Laser alignment of iodoborane at 100 GW/cm²

Treat iodoborane (SMILES BI) as a rigid rotor with polarizabilities 9.8, 6.77 and 6.26 Å³ along its principal axes of inertia a, b and c (B3LYP/def2-TZVPPD), in a linearly polarized, nonresonant laser. With no angular momentum about the polarization, a state is a function of the polarization's direction n = (x, y, z) in that frame. In GHz, with L = −i n×∇ on the unit sphere, rounded rotational constants, a coupling of 0.3163 per Å³·GW/cm² and an isotropic shift dropped,

H = 229.1 L_x² + 8.762 L_y² + 8.439 L_z² − 112x² − 16y².

Ignoring nuclear spin, bound the ground level E, the distance δ to the lowest level that is odd under n → −n, and the alignment ⟨x²⟩. All claims are about this model, not about experiment.

Bounds, including derived ones, are rounded outwards (lower ones down, upper ones up). Percentages come from the printed numbers.

Write X = x², Y = y² and Z = z², so that X + Y + Z = 1. Since ‖(iL_x − w·yz)ψ‖² ≥ 0, L_x² ≥ w(Z − Y) − w²YZ for any real w, and cyclically for the other axes. The choices w = (−0.026, 2.87, −2.84) give

229.1 L_x² ≥ −5.9566(Z − Y) − 0.1548716YZ,
8.762 L_y² ≥ 25.14694(X − Z) − 72.1717178ZX,
8.439 L_z² ≥ −23.96676(Y − X) − 68.0655984XY,

so H ≥ U ≈ −62.886X − 34.01Y − 31.104Z − 0.155YZ − 72.172ZX − 68.066XY. A quadratic on a triangle is lowest at a corner, or at a stationary point of an edge or of the inside. The corners give −62.886, −34.010 and −31.104, and the stationary points −68.537 at (0.72, 0, 0.28) and −68.527 at (0.712, 0.288, 0). Hence E ≥ −68.54, where the potential alone gives −112.

The table shows what each square is worth, with the other w's optimized again. If the w's add to zero, U is the local energy of the exponential of a quadratic form, as in Barta's method. Slack is the distance to the best upper bound below, −62.782430598, relative to the zero-point energy 49.2.

choice | bound | slack
all three free | −68.54 | 12%
sum zero: (−0.026, 2.9, −2.874) | −68.57 | 12%
without 229.1 L_x² | −68.61 | 12%
without 8.762 L_y² | −79.6 | 34%
without 8.439 L_z² | −79.2 | 33%

Here the third free parameter gains almost nothing over Barta's form.

From above, |x|² has ⟨x²⟩ = 5/7 and energy 17.201·4/3 − 112·5/7 − 16/7, so E ≤ −59.35, too high by 7.0% of the zero-point energy. To converge, keep the spherical harmonics of one parity up to degree J (Ritz's upper bound), and among the rest replace the potential by −112. That lowers H and leaves only degree J + 2 coupled, while higher degrees lie above 8.439(J + 4)(J + 5) − 112.

J (even, odd) | E | odd level | δ | time
0, 1 | [−84, −42] | [−67, −53] | [−25, 31] | 10 ms
2, 3 | [−63.3, −61.6] | [−60.67, −60.43] | [0.9, 2.9] | 10 ms
4, 5 | [−62.785, −62.769] | [−60.6209, −60.6197] | [2.148, 2.166] | 10 ms
6, 7 | [−62.782435, −62.782390] | [−60.6207640, −60.6207619] | [2.16162, 2.16168] | 20 ms
8, 9 | [−62.782430660, −62.782430598] | [−60.620763840, −60.620763823] | [2.16166, 2.16167] | 30 ms

This passes the three squares at J = 2. Without the laser δ would be 17.201, so it is now 0.13 of that. E is concave in the coefficient 112 of −x², with slope −⟨x²⟩. It is at least −62.0992 at 111 and −63.4677 at 113, and at most −62.7824 midway. So (−62.0992 + 62.7824)/1 ≤ ⟨x²⟩ ≤ (−62.7824 + 63.4677)/1, and the a axis of iodoborane has 0.6832 ≤ ⟨x²⟩ ≤ 0.6853. The last Ritz state has means (0.684, 0.158, 0.157) for (X, Y, Z), uncertified.

Gaps and ratios use the printed bounds unless stated. Intermediate decimals and uncertified values are each rounded from full precision.